LiB⁷⁺ at a bond length of 0.8, lowest π state: from a local energy fitted at a few configurations to a proof

An electron moves around two fixed nuclei on the z axis: A, of charge 5, at z = −0.4, and B, of charge 3, at z = 0.4. The boron nucleus is A, not B. The electron's distances are a from A and b from B. E is the lowest level with angular momentum 1 about the z axis. In atomic units, without the constant Coulomb energy between A and B,
  H = −∇²/2 + V, with V = −5/a − 3/b.
A large variational calculation gives E ≈ −6.19211 (computed), and the continuum for this symmetry starts at 0. The task is to prove a lower bound without a basis set.

Use the prolate spheroidal coordinates λ = 5(a + b)/4 and μ = 5(a − b)/4, and let p = λ² − μ², so that λ ≥ 1, −1 ≤ μ ≤ 1 and V = 5μ/p − 20λ/p. The lowest state is unique and has no nodes beyond those that its symmetry forces, so it is χ times a function of λ and μ, where χ = x + iy. As ∇²χ = 0, ∇²(χf) = χΔf, where Δf = ∇²f + 2∇χ·∇f/χ. Then
  |∇λ|² = 25(λ² − 1)/(4p), |∇μ|² = 25(1 − μ²)/(4p), ∇λ·∇μ = 0, Δλ = 25λ/p, Δμ = −25μ/p.

The local energy of φ = χ exp(−S) is
  W = Hφ/φ = V + ΔS/2 − |∇S|²/2.
For any state ψ of this form, integration by parts gives ⟨ψ|H − W|ψ⟩ = ∫|∇ψ − ψ∇φ/φ|²/2 ≥ 0, so E ≥ inf W (Barta's inequality). Here S must be finite inside the region. It may have cusps, but no kink across a surface, which would add a delta function to W. It is easy to choose the coefficients that maximize the lowest W on a sample of configurations, but that proves nothing, since the optimum tends to push W down wherever it is not sampled. So minimize W numerically to find a counterexample, a simple configuration where W is lower, add it to the sample, and optimize again. The coefficients are rounded one at a time, optimizing the rest again. Rounding can lower W a little. The final bound is a round number just below inf W, and its gap to E comes from the printed numbers. Where W can diverge, the constraint is that its leading coefficient is not negative. Limits are for ε → 0⁺.

Take S = αλ + βμ + γ ln(4 − μ) + δ ln(λ), for which
  W = −25δ(λ² − 1)/(8λ²p) + 25δ/(2p) + 5(5α − 8)λ/(2p) + 5(2 − 5β)μ/(2p) + 25γμ/(2p(4 − μ)) − 25γ(1 − μ²)/(8p(4 − μ)²) − 25(δ/λ + α)²(λ² − 1)/(8p) − 25(1 − μ²)(β − γ/(4 − μ))²/(8p).
The last two terms of S were picked by scanning about 25 simple ones, with constants sized from the variational wave function. That scan already optimized S over all configurations, and proved E ≥ −6.224 with
  S = 1.372λ + 1.993μ + 6.2 ln(4 − μ) − 0.123 ln(λ).
Here the coefficients are found again from a sample, and the known optimum's gap to E sets how finely to round, and when to stop.

Begin with a sample of typical configurations, drawn at random from the variational wave function and moved to the nearest points of a coarse grid:
  λ = 4, μ = 0 (in the midplane): W ≈ −5 + 3.125α − 0.012207γ + 0.59814δ − (1.7116α + 0.42791δ)² − (0.44194β − 0.11049γ)²
  λ = 2, μ = −0.5 (0.60 from A): W = −5α²/2 − 5αδ/2 − 5β²/8 + 5βγ/18 − 5γ²/162 − 5δ²/8 + 20α/3 + 5β/3 − 65γ/162 + 65δ/24 − 34/3
  λ = 1.5, μ = 0.5 (0.40 from B): W ≈ −13.75 + 9.375α − 3.125β + 0.79719γ + 5.3819δ − (1.3975α + 0.93169δ)² − (1.0825β − 0.30929γ)²
  λ = 2, μ = 0.5 (0.60 from B): W = −5α²/2 − 5αδ/2 − 5β²/8 + 5βγ/14 − 5γ²/98 − 5δ²/8 + 20α/3 − 5β/3 + 125γ/294 + 65δ/24 − 10
  λ = 2, μ = 0 (in the midplane): W ≈ −10 + 6.25α − 0.04883γ + 2.539δ − (1.531α + 0.7655δ)² − (0.8839β − 0.221γ)²

Round 1. The best coefficients for the sample are about δ = −0.83, γ = 6.4, β = 1.811 and α = 1.566, and the lowest W in it is then −6.097. That is above the computed E, so W must be lower somewhere else.
A counterexample is λ = 1, μ = ε − 1 (at A), where
  εW → 25α/4 + 25β/4 − 5γ/4 + 25δ/4 − 25/2.
With these coefficients that is −4.6, so W → −∞. Add it to the sample.

Round 2. The best coefficients for the sample are about δ = −0.13, γ = 6, β = 1.948 and α = 1.382, and the lowest W in it is then −6.208.
A counterexample is λ = 3, μ = −1 (on the axis, 0.80 from A), where
  W ≈ −8.125 + 4.688α + 1.563β − 0.3125γ + 1.215δ − (1.768α + 0.5893δ)².
With these coefficients that is −6.236. Add it to the sample.

Round 3. The best coefficients for the sample are about δ = −0.15, γ = 6.11, β = 1.9845 and α = 1.3875, and the lowest W in it is then −6.209.
A counterexample is λ = 1, μ = 0.5 (between A and B, 0.20 from B), where
  W = −25β²/8 + 25βγ/14 − 25γ²/98 + 50α/3 − 25β/3 + 625γ/294 + 50δ/3 − 70/3.
With these coefficients that is −6.435. Add it to the sample.

Round 4. The best coefficients for the sample are about δ = −0.146, γ = 6.35, β = 2.0292 and α = 1.387, and the lowest W in it is then −6.212.
A counterexample is λ = 1, μ = −0.9 (between A and B, 0.040 from A), where
  W ≈ −128.9474 + 65.78947α + 59.21053β − 12.21393γ + 65.78947δ − (1.767767β − 0.3607688γ)².
With these coefficients that is −6.391. Add it to the sample.

Round 5. The best coefficients for the sample are about δ = −0.13, γ = 6.05, β = 1.963 and α = 1.3776, and the lowest W in it is then −6.212.
A counterexample is λ = 1, μ = 0.3 (between A and B, 0.28 from B), where
  W ≈ −20.3297 + 13.7363α − 4.12088β + 0.885482γ + 13.7363δ − (1.76777β − 0.477775γ)².
With these coefficients that is −6.260. Add it to the sample.

Round 6. The best coefficients for the sample are about δ = −0.123, γ = 6, β = 1.95 and α = 1.3737, and the lowest W in it is then −6.214.
A counterexample is λ = 2.3, μ = −1 (on the axis, 0.52 from A), where
  W ≈ −11.888 + 6.7016α + 2.9138β − 0.58275γ + 2.323δ − (1.7678α + 0.76859δ)².
With these coefficients that is −6.229. Add it to the sample.

Round 7. The best coefficients for the sample are about δ = −0.132, γ = 6.3, β = 2.014 and α = 1.3798, and the lowest W in it is then −6.216.
A counterexample is λ = 1, μ = −0.7 (between A and B, 0.12 from A), where
  W ≈ −46.0784 + 24.5098α + 17.1569β − 3.79186γ + 24.5098δ − (1.76777β − 0.376121γ)².
With these coefficients that is −6.248. Add it to the sample.

Round 8. The best coefficients for the sample are about δ = −0.13, γ = 6.21, β = 1.997 and α = 1.3794, and the lowest W in it is then −6.216.
A counterexample is λ = 2.5, μ = 0.2 (0.92 from B), where
  W ≈ −7.8905 + 5.0322α − 0.40258β + 0.072486γ + 1.5902δ − (1.6254α + 0.65016δ)² − (0.69505β − 0.18291γ)².
With these coefficients that is −6.228. Add it to the sample.

Round 9. The best coefficients for the sample are about δ = −0.122, γ = 6.2, β = 1.993 and α = 1.3706, and the lowest W in it is then −6.219.
A counterexample is λ = 1, μ = 0.2 (between A and B, 0.32 from B), where
  W ≈ −19.792 + 13.021α − 2.6042β + 0.46889γ + 13.021δ − (1.7678β − 0.4652γ)².
With these coefficients that is −6.225. Add it to the sample.

Round 10. The best coefficients for the sample are about δ = −0.122, γ = 6.2, β = 1.9924 and α = 1.371, and the lowest W in it is then −6.220.
A counterexample is λ = 2.2, μ = 0.2 (0.80 from B), where
  W ≈ −8.9583 + 5.7292α − 0.52083β + 0.093779γ + 2.0876δ − (1.5811α + 0.7187δ)² − (0.79057β − 0.20804γ)².
With these coefficients that is −6.223. Add it to the sample.

Round 11. The best coefficients for the sample are about δ = −0.124, γ = 6.3, β = 2.013 and α = 1.374, and the lowest W in it is then −6.222.
A counterexample is λ = 2.3, μ = −0.7 (0.64 from A), where
  W ≈ −10.3125 + 5.98958α + 1.82292β − 0.402885γ + 2.0762δ − (1.67122α + 0.726616δ)² − (0.576222β − 0.1226γ)².
With these coefficients that is −6.226. Add it to the sample.

Round 12. The best coefficients for the sample are about δ = −0.12, γ = 6.2, β = 1.992 and α = 1.369, and the lowest W in it is then −6.222.
No configuration is much lower now. With S = 1.369λ + 1.992μ + 6.2 ln(4 − μ) − 0.12 ln(λ), the inequality W ≥ −6.225, with its denominators cleared, was verified rigorously for all configurations by Bernstein subdivision. That proves E ≥ −6.225, which leaves a gap of 0.033 to the computed E. This bound is worse than the −6.224 that the scan had already proved. Without rounding, the lowest W in the sample could reach −6.222 (computed). So no coefficients can give more than about that, and the rest of the gap needs more terms.